Two-electron density-matrix bounds for diazirine (CH₂N₂), (12e, 11o)

The model geometry is C2v, with these bond lengths in Å: each C–N 1.46; N1–N2 1.22; each C–H 1.09. Angle: H1–C–N1 118°. Dihedral: H1–C–N1–N2 about −104°. H is the Coulomb Hamiltonian of 12 electrons in the 11 natural orbitals of a ¹A₁ CASSCF/cc-pVDZ solution, with 5 inner orbitals (4 a₁, 1 b₁) kept full. This finite model is defined by its integrals in double precision, and its lower bounds say nothing about the continuum.

Orbitals (C2v labels; main atomic weights):
1 (b₁): mixed; N 2s 67%, N 2p 30%
2 (a₁): σ(C–N, C–H); C 2s 48%, H 1s 35%
3 (b₂): σ(C–H); C 2p 56%, H 1s 42%
4 (a₁): σ(C–N); N 2p 56%, C 2p 33%
5 (b₁): σ(C–N); C 2p 51%, N 2p 48%
6 (b₂): mixed; N 2p 95%
7 (a₂): mixed; N 2p 100%
8 (b₁): σ*(C–N); N 2p 52%, C 2p 44%
9 (a₁): σ*(C–N); C 2s 40%, N 2p 24%, C 2p 19%
10 (b₂): σ*(C–H); H 1s 53%, C 2p 40%
11 (a₁): σ*(C–H); H 1s 45%, C 2p 35%

The determinant Φ with occupations |22222200000⟩ lies at −147.8449 hartree. E is H's lowest singlet eigenvalue, in millihartree (mEh) from there, and −E will be called the correlation energy. How closely does each positivity condition bound E, and what does it forbid?

Energy bounds are rounded outwards (lower ones down, upper ones up). The gaps and percentages that follow come from the printed numbers, and are rounded down where marked ≥.

⟨H⟩ is linear in the one- and two-electron density matrices (the moments), so its minimum under conditions that every state obeys is a lower bound, here certified in interval arithmetic. The minimizing moments are called the optimum. With annihilators a, occupations n = a†a and their total N, ⟨B†B⟩ ≥ 0 for any linear combination B of monomials aa (D), a†a† (Q) or a†a (G). For aaa (T1) or a†aa (T2), the three-electron terms cancel in ⟨B†B + BB†⟩ ≥ 0. The moments are spin-invariant, and obey the sum rules ⟨X(N − 12)⟩ = ⟨XS_z⟩ = 0 for X = 1 or a†a. So the 12 electrons form 21 singlet and 45 triplet pairs, and the 10 holes 15 and 30. The 1,039 distinct moments fill blocks of these sizes.
operators | A₁ | A₂ | B₁ | B₂
D, Q, spin 0 | 23 | 13 | 15 | 15
D, Q, spin 1 | 12 | 13 | 15 | 15
G, spin 0 | 35 | 26 | 30 | 30
G, spin 1 | 35 | 26 | 30 | 30
T1, spin 1/2 | 114 | 106 | 110 | 110
T1, spin 3/2 | 37 | 48 | 40 | 40
T2, spin 1/2 | 346 | 319 | 333 | 333
T2, spin 3/2 | 151 | 154 | 150 | 150

H couples Φ by V = 179 mEh to a function with occupations |22222020000⟩ that lies Δ = 741 above it, so those two alone reach about Δ/2 − √(V² + Δ²/4) = −41. Full CI (15,436 ¹A₁ functions) gives a state Ψ with the leading weights |22222200000⟩ 0.895, |22222020000⟩ 0.035, |22220202000⟩ 0.012, |22212111000⟩ 0.0075, |22211201100⟩ 0.0075, |22022200020⟩ 0.0035 and occupations 1.992, 1.982, 1.978, 1.968, 1.951, 1.912, 0.094, 0.054, 0.029, 0.020, 0.020. Ψ proves E ≤ −160.400 and is numerically exact, so a lower bound's gap to that is its own slack. Among cheaper upper bounds, CISD (138 functions) gives −148.6, CISDT (890 functions) gives −149.8 and CISDTQ (3,458 functions) gives −160.00.

In the ladder, Pauli caps each spin orbital at one electron. An eigenvalue is the least value of a condition's mean square over B with coefficients of norm 1, and the last column has those below −10⁻⁵ of the next two conditions, at each optimum.
conditions | E ≥ | gap | gap over −E | seconds | eigenvalues
D | −9269 | 9108.6 | 5679% | 0.4 | Q −4.8, G −29
D+Pauli | −7266 | 7105.6 | 4430% | 0.3 | Q −1.0, G −9.2
DQ | −1833 | 1672.6 | 1043% | 0.4 | G −3.2, T1 −0.49
DG | −212.6 | 52.2 | 33% | 0.6 | Q −0.074, T1 −0.071
DQG | −193.3 | 32.9 | 21% | 0.7 | T1 −0.012, T2 −0.019
DQG+T1 | −174.65 | 14.25 | 8.9% | 1.9 | T2 −0.0075
DQG+T2 | −161.642 | 1.242 | 0.77% | 16 | –
DQG+T1+T2 | −161.642 | 1.242 | 0.77% | 18 | –

D alone lets orbital 1 [mixed] hold 5.73 electrons, and Pauli closes 22% of the D gap.

The D+Pauli optimum violates Q, for example on orbital 1 [mixed]. For B = a†₁↑a†₁↓, B†B = (1−n₁↑)(1−n₁↓) = 1 − n₁↑ − n₁↓ + n₁↑n₁↓ has the mean 0.003 in Ψ, but −0.979 in that optimum. In all, Q closes 76% of the D+Pauli gap. Imposing this inequality alone gives E ≥ −7118, or 2.7% of the gain from Q.

The DQ optimum violates G, for example on orbitals 1 [mixed] and 10 [σ*(C–H)]. For B = a†₁↑a₁₀↓, B†B = (1−n₁↑)n₁₀↓ = n₁₀↓ − n₁↑n₁₀↓ has the rounded mean 0.000 in Ψ, but −0.778 in that optimum. In all, G closes 98% of the DQ gap. Imposing this inequality alone gives E ≥ −1825, or 0.5% of the gain from G. All of G on these 2 orbitals gives E ≥ −1822, or 0.7% of that gain.

The DG optimum violates Q, for example on orbitals 6, 7 [mixed]. For B = a†₆↑a†₇↑, B†B = (1−n₆↑)(1−n₇↑) = 1 − n₆↑ − n₇↑ + n₆↑n₇↑ has the mean 0.002 in Ψ, but −0.009 in that optimum. In all, Q closes 37% of the DG gap. Imposing this inequality alone gives E ≥ −211.4, or 6.2% of the gain from Q. All of Q on these 2 orbitals gives E ≥ −211.1, or 7.8% of that gain.

The DQG optimum violates T1, for example on orbitals 3 [σ(C–H)], 6 [mixed] and 10 [σ*(C–H)]. For B = a₁₀↑a₆↑a₃↑ (braces are anticommutators), {B†, B} = n₃↑n₆↑n₁₀↑ + (1−n₃↑)(1−n₆↑)(1−n₁₀↑) = 1 − n₃↑ − n₆↑ − n₁₀↑ + n₃↑n₆↑ + n₃↑n₁₀↑ + n₆↑n₁₀↑ has the mean 0.002 in Ψ, but −0.003 in that optimum. In all, T1 closes 57% of the DQG gap. Imposing this inequality alone gains next to nothing. All of T1 on these 3 orbitals gains next to nothing.

The DQG optimum violates T2, for example on orbitals 3 [σ(C–H)], 7 [mixed] and 10 [σ*(C–H)]. For B = a†₇↓a₁₀↑a₃↑, {B†, B} = n₃↑(1−n₇↓)n₁₀↑ + (1−n₃↑)n₇↓(1−n₁₀↑) = n₇↓ − n₃↑n₇↓ + n₃↑n₁₀↑ − n₇↓n₁₀↑ has the mean 0.003 in Ψ, but −0.003 in that optimum. In all, T2 closes 96% of the DQG gap. Imposing this inequality alone gains next to nothing. All of T2 on these 3 orbitals gains next to nothing.

The DQG+T1 optimum violates T2, for example on orbitals 1, 6, 7 [mixed] and 9 [σ*(C–N)]. Take B₁ = a†₆↓a₇↓a₁↑ and B₂ = a†₁↓a₉↓a₁↑.
rounded mean of | Ψ | DQG+T1
{B₁†, B₁} = n₁↑(1−n₆↓)n₇↓ + (1−n₁↑)n₆↓(1−n₇↓) = n₆↓ − n₁↑n₆↓ + n₁↑n₇↓ − n₆↓n₇↓ | 0.0430 | 0.0463
{B₂†, B₂} = n₁↑(1−n₁↓)n₉↓ + (1−n₁↑)n₁↓(1−n₉↓) | 0.0009 | 0.0000
{B₁†, B₂} = −[n₁↑ + (1−n₁↑)]a†₁↓a†₇↓a₉↓a₆↓ = −a†₁↓a†₇↓a₉↓a₆↓ | −0.0035 | −0.0045
In the last column B₂ has a mean square of about zero, which by Cauchy–Schwarz leaves no room for such a cross term. For B = B₁ + 7B₂, ⟨B†B + BB†⟩ = 0.0463 + 49×0.0000 − 14×0.0045 = −0.0167, against 0.0381 in Ψ. In all, T2 closes 91% of the DQG+T1 gap. Imposing this 2×2 block alone gives E ≥ −174.62, or 0.2% of the gain from T2. All of T2 on these 4 orbitals gives E ≥ −174.46, or 1.5% of that gain.

The optima's moments, here and above, are uncertified. In this selection, n with no arrow counts both spins, and S is an orbital's spin.
rounded mean of | Ψ | DQG+T1+T2 | DQG+T1 | DQG | DQ
n₁ | 1.992 | 1.992 | 1.989 | 1.986 | 1.158
n₂ | 1.982 | 1.982 | 1.980 | 1.972 | 1.433
n₃ | 1.978 | 1.977 | 1.972 | 1.972 | 1.199
n₄ | 1.968 | 1.967 | 1.965 | 1.963 | 1.447
n₅ | 1.951 | 1.950 | 1.939 | 1.935 | 1.125
n₆ | 1.912 | 1.910 | 1.905 | 1.901 | 1.082
n₇ | 0.094 | 0.095 | 0.106 | 0.115 | 1.000
n₈ | 0.054 | 0.056 | 0.063 | 0.063 | 0.954
n₉ | 0.029 | 0.030 | 0.035 | 0.036 | 0.856
n₁₀ | 0.020 | 0.021 | 0.023 | 0.027 | 0.872
n₁₁ | 0.020 | 0.021 | 0.023 | 0.029 | 0.874
a†₇↑a†₇↓a₆↓a₆↑ | −0.187 | −0.187 | −0.193 | −0.192 | 0.000
a†₈↑a†₈↓a₅↓a₅↑ | −0.112 | −0.114 | −0.114 | −0.121 | −0.044
a†₁₀↑a†₁₀↓a₃↓a₃↑ | −0.062 | −0.062 | −0.066 | −0.071 | −0.063
S₆·S₇ | −0.007 | −0.007 | −0.008 | −0.009 | −0.001
S₈·S₉ | −0.006 | −0.006 | −0.005 | −0.003 | −0.069

So −161.642 ≤ E ≤ −160.400. CISD provably holds at least 148.6/193.3 ≥ 76.8% of the correlation energy by DQG, and 148.6/161.642 ≥ 91.9% by DQG+T1+T2.